Frustrating spins 1/2 on a 12-site fragment of the body-centred cubic lattice

All 12 sites have spin s = 1/2. H = Σ J Sᵢ·Sⱼ over 20 bonds:
J = 1 on 1–3, 1–4, 2–3, 2–4, 5–11, 6–11, 7–11, 7–12, 8–11, 8–12, 9–12, 10–12
J = −1 on 3–7, 3–8
J = x on 3–5, 3–6, 4–7, 4–8, 4–9, 4–10
As x rises from 0, bound the first point x* at which the ground state's total spin changes.

Bounds are rounded outwards (lower ones down, upper ones up), and the intercepts and slopes of the states' lines are rounded up.

Write H = A + xB. For x ≤ 0, Lieb–Mattis applies to the sublattices {1,2,11,12} and {3…10}, of spins 4×1/2 = 2 and 8×1/2 = 4, so S = 2. Let E be the lowest energy with S = 2, and F that of the other 6 sectors. Certified diagonalization (<0.1 s) gives, at x = 0:
S | multiplets | energy ≥ | slope ⟨B⟩ ≤
0 | 132 | −4.542 | 0.111
1 | 297 | −4.903 | 0.411
2 | 275 | −5.169 | 0.645
3 | 154 | −4.291 | 0.753
4 | 54 | −2.426 | 1.414
5 | 11 | −0.223 | 1.413
The one sector left out has energy ≥ 2.499.

Split B into solvable pieces, with S(…) summing spins:
  S₄·S(7,8,9,10) ≥ −(1/2)×(2 + 1) = −1.5
  S₃·S(5,6) ≥ −(1/2)×(1 + 1) = −1
So B ≥ −1.5 − 1 = −2.5. By Weyl, F ≥ −4.903 − 2.5x while E's state at x = 0 gives E ≤ −5.168 + 0.645x, so x* ≥ 0.265/3.145 ≥ 0.0842.

E and F are concave, so they lie above their chords and below their states' lines ⟨A⟩ + x⟨B⟩. The spin holds while one of E's lines is under F's chords, and has changed once one of F's lines is under E's chords.
x = 2: E ≥ −8.347 with line −3.65 − 2.348x, and F ≥ −7.867 (S = 1) with line −3.254 − 2.306x.
  −5.168 + 0.645x minus F's chord is −0.265 at 0 and 3.989 at 2, so x* ≥ 2×0.265/4.254 ≥ 0.12.
x = 1: E ≥ −6.121 with line −4.114 − 2.006x, and F ≥ −5.701 (S = 1) with line −3.787 − 1.913x.
  −5.168 + 0.645x minus F's chord is −0.265 at 0 and 1.178 at 1, so x* ≥ 1×0.265/1.443 ≥ 0.18.
x = 0.5: E ≥ −5.278 with line −4.69 − 1.175x, and F ≥ −4.96 (S = 1) with line −4.556 − 0.806x.
  [0, 0.5] is safe: at worst, where two of E's lines meet at 0.478/1.82, −4.998 < −4.933.
  [0.5, 1] is safe: at worst, where two of E's lines meet at 0.576/0.831, −5.504 < −5.247.
  [1, 2] is safe: at worst, where two of E's lines meet at 0.464/0.342, −6.835 < −6.474.

So S = 2 for every x up to 2, and x* is larger, if it exists. Classical spins start to cant near 0.132. Further diagonalization finds a ground state with S = 2 at x = 3, 5 and 10.